The order of the low levels of He₃H⁵⁺ (line with spacings R, 2R/3 and R, R = 1.25 bohr)

Two electrons move in the continuum around fixed nuclei: He(1), He(2), He(3) and H lie on a line in that order, with spacings R, 2R/3 and R, where R = 1.25. In atomic units Ĥ = h₁ + h₂ + 1/r₁₂, with h = −∇²/2 − 2/r_He(1) − 2/r_He(2) − 2/r_He(3) − 1/r_H. Energies omit the nuclear repulsion, 4/0.8333 + 2/1.25 + 4/1.25 + 2/2.0833 + 4/2.0833 + 2/3.3333 ≈ 13.080. The point group is C∞v, of whose rotations about the z axis only multiples of 45° are used to sort the states. Levels are numbered 1¹Σ⁺, 2¹Σ⁺, … in each sector. How much of their order can be proved?

Bounds are rounded outwards (lower ones down, upper ones up). Gaps come from the printed numbers.

The states of h below −1.72 are counted by the eigenvalues above 1 of its Birman–Schwinger kernel. Expanding that in 1540 Sturmians, with a bound on the rest, shows that eigenvalue number 16 is at most 0.965, so there are only 15: 7×σ + 3×π + δ. Gaussian orbitals |i⟩ approximate those, and 4×σ + 2×π more allow for correlation. Bounds on their residuals prove h ≥ Σ eᵢ|i⟩⟨i| − 1.72(1 − P), where P projects on all 23. These are the main ones used below, with their radius about the centre of charge, their mean inverse distance from each kind of centre (which shows where they sit) and their e:

orbital | √⟨r²⟩ | ⟨1/r_He(1)⟩ | ⟨1/r_He(2)⟩ | ⟨1/r_He(3)⟩ | ⟨1/r_H⟩ | e
1σ | 0.750 | 0.70 | 1.98 | 1.72 | 0.58 | −6.677
2σ | 1.29 | 1.49 | 1.04 | 1.14 | 0.52 | −5.036
3σ | 1.48 | 1.22 | 1.21 | 1.01 | 0.72 | −3.965
1π | 1.38 | 0.60 | 0.92 | 0.84 | 0.49 | −3.378
4σ | 2.0 | 0.57 | 0.67 | 0.99 | 0.90 | −2.834
5σ | 2.0 | 0.51 | 0.74 | 0.61 | 0.71 | −2.573

Without repulsion a configuration has its bare energy, the sum of its e. A state with an electron outside P is only known to lie above −6.677 − 1.72 = −8.397, a ceiling on every bound from these orbitals. Bazley's projection restores part of the repulsion: by Cauchy–Schwarz, 1/r₁₂ is at least the operator that is (Q r₁₂ Q)⁻¹ on a set Q of configurations and 0 elsewhere, so that replacement lowers every level. Here Q holds all 529 products, and the true Ĥ in the same space gives upper bounds (12 s). Each gap is relative to the level's distance below the one-electron ion at −6.675.

level | leading configuration (uncertified) | its bare energy | lower | upper | gap
1¹Σ⁺ | (1σ)² 96% | −6.677 − 6.677 = −13.354 | −12.138 | −12.053 | 1.6%
1³Σ⁺ | 1σ 2σ 98% | −6.677 − 5.036 = −11.713 | −11.026 | −11.008 | 0.42%
2¹Σ⁺ | 1σ 2σ 91% | −6.677 − 5.036 = −11.713 | −10.777 | −10.710 | 1.7%
2³Σ⁺ | 1σ 3σ 98% | −6.677 − 3.965 = −10.642 | −9.937 | −9.911 | 0.80%
3¹Σ⁺ | 1σ 3σ 81% | −6.677 − 3.965 = −10.642 | −9.747 | −9.667 | 2.7%
1³Π | 1σ 1π 98% | −6.677 − 3.378 = −10.055 | −9.345 | −9.323 | 0.83%
1¹Π | 1σ 1π 95% | −6.677 − 3.378 = −10.055 | −9.243 | −9.190 | 2.1%
4¹Σ⁺ | (2σ)² 82% | −5.036 − 5.036 = −10.072 | −9.194 | −9.116 | 3.2%
3³Σ⁺ | 1σ 4σ 98% | −6.677 − 2.834 = −9.511 | −8.925 | −8.895 | 1.4%
5¹Σ⁺ | 1σ 4σ 82% | −6.677 − 2.834 = −9.511 | −8.829 | −8.733 | 4.7%
4³Σ⁺ | 1σ 5σ 98% | −6.677 − 2.573 = −9.250 | −8.706 | −8.678 | 1.4%

The same calculation puts every other level at −8.669 or above, so exactly 5·1 + 1·2 + 4·3 + 1·6 = 25 states lie lower, counting each level's spin and spatial degeneracy. The proved order is 1¹Σ⁺ < 1³Σ⁺ < 2¹Σ⁺ < 2³Σ⁺ < 3¹Σ⁺ < 1³Π < {1¹Π, 4¹Σ⁺} < 3³Σ⁺ < 5¹Σ⁺ < 4³Σ⁺, with overlapping enclosures in braces.

Separate Temple–Lehmann bounds with correlated Gaussians narrow 1¹Σ⁺ to [−12.0610438, −12.0609441], 1³Σ⁺ to [−11.009853, −11.009645], 2¹Σ⁺ to [−10.71955, −10.71865] and 1³Π to [−9.326977, −9.326074].

Where one configuration makes up at least half of both a triplet and a singlet of the same symmetry, the best of these enclosures test Hund's rule. The means are those of the pure configuration in each spin:

configuration | levels | ⟨r₁₂⟩ | ⟨1/r₁₂⟩ | singlet − triplet | lower level
1σ 2σ | 1³Σ⁺, 2¹Σ⁺ | 1.59, 1.22 | 0.729, 1.13 | [0.290095, 0.291203] | triplet
1σ 3σ | 2³Σ⁺, 3¹Σ⁺ | 1.57, 1.45 | 0.744, 1.06 | [0.164, 0.270] | triplet
1σ 1π | 1³Π, 1¹Π | 1.54, 1.37 | 0.761, 0.949 | [0.083074, 0.136977] | triplet
1σ 4σ | 3³Σ⁺, 5¹Σ⁺ | 1.92, 1.88 | 0.623, 0.769 | [0.066, 0.192] | triplet